Freezing one spin at a time: a lower bound for a 12-site piece of the square lattice in the Hubbard model

The sites, with one orbital each, lie on a square grid:

 1   2   3
 4   5   6   7   8
 9  10      11  12

The 15 nearest-neighbour bonds are 1–2–3, 4–5–6–7–8, 9–10, 11–12, 1–4, 2–5, 3–6, 4–9, 5–10, 7–11 and 8–12. The Hamiltonian is H = −Σ tᵢⱼhᵢⱼ + U Σ nᵢ↑nᵢ↓, where hᵢⱼ = Σσ (c†ᵢσ cⱼσ + h.c.) hops along a bond. The hopping tᵢⱼ is −0.3 on the diagonals 1–5, 2–4, 2–6, 3–5, 3–7, 4–10, 5–9, 6–10, 6–11, 7–12 and 8–11, and 1 on the other bonds, with U = 8.

We bound E₀, the lowest energy of this finite lattice model with 10 electrons, from below using only 12×12 matrices.

Bounds are rounded outwards (lower ones down, upper ones up), unless marked “about”. Gaps and percentages come from the printed numbers.

The one-electron levels are −2.1636, −1.7978, −1.4379, −1.1193, −0.7837, −0.3871, −0.2861, −0.1247, 0.9233, 1.4021, 2.4453 and 3.3297, so 10 free electrons close a shell below a gap of 0.3966. Minimizing the one-body part and the interaction separately gives about −14.60. From above, the best determinant found, with Sᶻ = 3, gives −6.188 and a Lanczos vector of spin 0 over 627,264 determinants gives E₀ ≤ −7.203, a correlation energy of 1.015.

Every multiplet has a state with five electrons of each spin. Write H = H↑ + H↓, where H↑ has the up spins' one-body terms and half of the interaction. The down electrons don't move in H↑ (a Falicov–Kimball model), so its minimum is found by freezing them on five sites, raising those by 4, and filling the lowest five levels. H↓ has the same minimum. There are 792 patterns, and all were bounded in interval arithmetic in 0.04 s. These are the lowest eight and the highest two. A bond is cut if just one of its ends holds a frozen electron.

frozen on | equivalent patterns | nearest-neighbour bonds cut | moving electrons there | energy ≥
{8, 9, 10, 11, 12} | 1 | 4 | 0.13 | −4.8500
{1, 7, 8, 11, 12} | 1 | 3 | 0.09 | −4.8086
{3, 8, 9, 10, 12} | 1 | 6 | 0.16 | −4.7865
{1, 2, 8, 11, 12} | 1 | 5 | 0.13 | −4.7649
{3, 6, 8, 11, 12} | 1 | 5 | 0.16 | −4.7066
{1, 4, 9, 10, 12} | 1 | 5 | 0.12 | −4.6914
{1, 3, 8, 9, 12} | 1 | 8 | 0.19 | −4.6870
{1, 8, 9, 10, 12} | 1 | 6 | 0.16 | −4.6865
{2, 4, 5, 7, 8} | 1 | 9 | 0.32 | −3.4960
{2, 4, 6, 7, 12} | 1 | 12 | 0.35 | −3.4590

With {8, 9, 10, 11, 12} frozen, the filled levels are −2.058, −1.319, −0.999, −0.424 and −0.050, and the next is 1.108. Before rounding, the filled levels add up to the table's first energy, so E₀ ≥ 2×(−4.8500) = −9.7000. That closes 66% of the distance from −14.60 to the upper bound and leaves 246% of the correlation energy.

Nothing yet makes the frozen and the moving electrons share one density, as the two spins do at Sᶻ = 0 in any multiplet. Adding Σ wᵢ(nᵢ↑ − nᵢ↓) to H↑ and subtracting it from H↓ leaves H unchanged, and keeps the halves mirror images. A moving electron now pays wᵢ and a frozen one −wᵢ. The table gives densities per spin and site for the pattern above, each rounded on its own, and tuned values of w, with w₁ = 0.

site | frozen | moving | trial state | w
1 | 0 | 0.62 | 0.39 | 0
2 | 0 | 0.72 | 0.40 | 0.09
3 | 0 | 0.69 | 0.42 | 0.07
4 | 0 | 0.70 | 0.42 | 0.17
5 | 0 | 0.77 | 0.42 | 0.22
6 | 0 | 0.59 | 0.38 | 0.12
7 | 0 | 0.79 | 0.38 | 0.11
8 | 1 | 0.03 | 0.41 | 0.03
9 | 1 | 0.03 | 0.43 | 0.01
10 | 1 | 0.03 | 0.45 | 0
11 | 1 | 0.03 | 0.45 | 0.03
12 | 1 | 0.0009 | 0.45 | 0.03

lowest patterns now | bonds cut | filled levels' sum ≥ | Σw over the pattern | energy ≥
{2, 3, 4, 5, 6} | 5 | −3.8605 | 0.67 | −4.5305
{1, 2, 4, 5, 9} | 4 | −4.0400 | 0.49 | −4.5300
{1, 3, 4, 5, 6} | 6 | −3.9456 | 0.58 | −4.5256
{3, 6, 8, 11, 12} | 5 | −4.2455 | 0.28 | −4.5255
{1, 7, 8, 11, 12} | 3 | −4.3250 | 0.2 | −4.5250
{1, 2, 3, 4, 6} | 5 | −4.0749 | 0.45 | −4.5249

So E₀ ≥ 2×(−4.5305) = −9.0610, and the gap shrinks by 26%, to 183% of the correlation energy. For other U and electron numbers N the same steps give:

U | N | a lowest pattern at w = 0 | bonds cut | E₀ ≥ | with tuned w | E₀ ≤ (determinant)
−4 | 10 | {2, 4, 6, 10, 12} | 13 | −28.013 | −27.843 | −25.723
0.5 | 10 | {3, 8, 9, 11, 12} | 6 | −13.866 | −13.593 | −13.506
2 | 10 | {3, 7, 8, 9, 11} | 7 | −12.078 | −11.536 | −10.336
4 | 10 | {3, 8, 9, 10, 12} | 6 | −10.641 | −10.107 | −7.681
16 | 10 | {1, 7, 8, 11, 12} | 3 | −9.209 | −8.555 | −5.774
8 | 4 | {9, 10} | 2 | −7.697 | −7.297 | −6.518
8 | 6 | {1, 11, 12} | 4 | −9.794 | −9.410 | −7.706
8 | 8 | {3, 8, 11, 12} | 4 | −10.705 | −10.041 | −8.100
8 | 12 | {1, 3, 5, 7, 9, 12} | 15 | −6.038 | −6.009 | −3.600
8 | 14 | {1, 4, 5, 6, 7, 9, 12} | 9 | 6.517 | 6.864 | 9.880
8 | 16 | {1, 2, 4, 5, 6, 7, 8, 9} | 6 | 20.066 | 20.536 | 23.789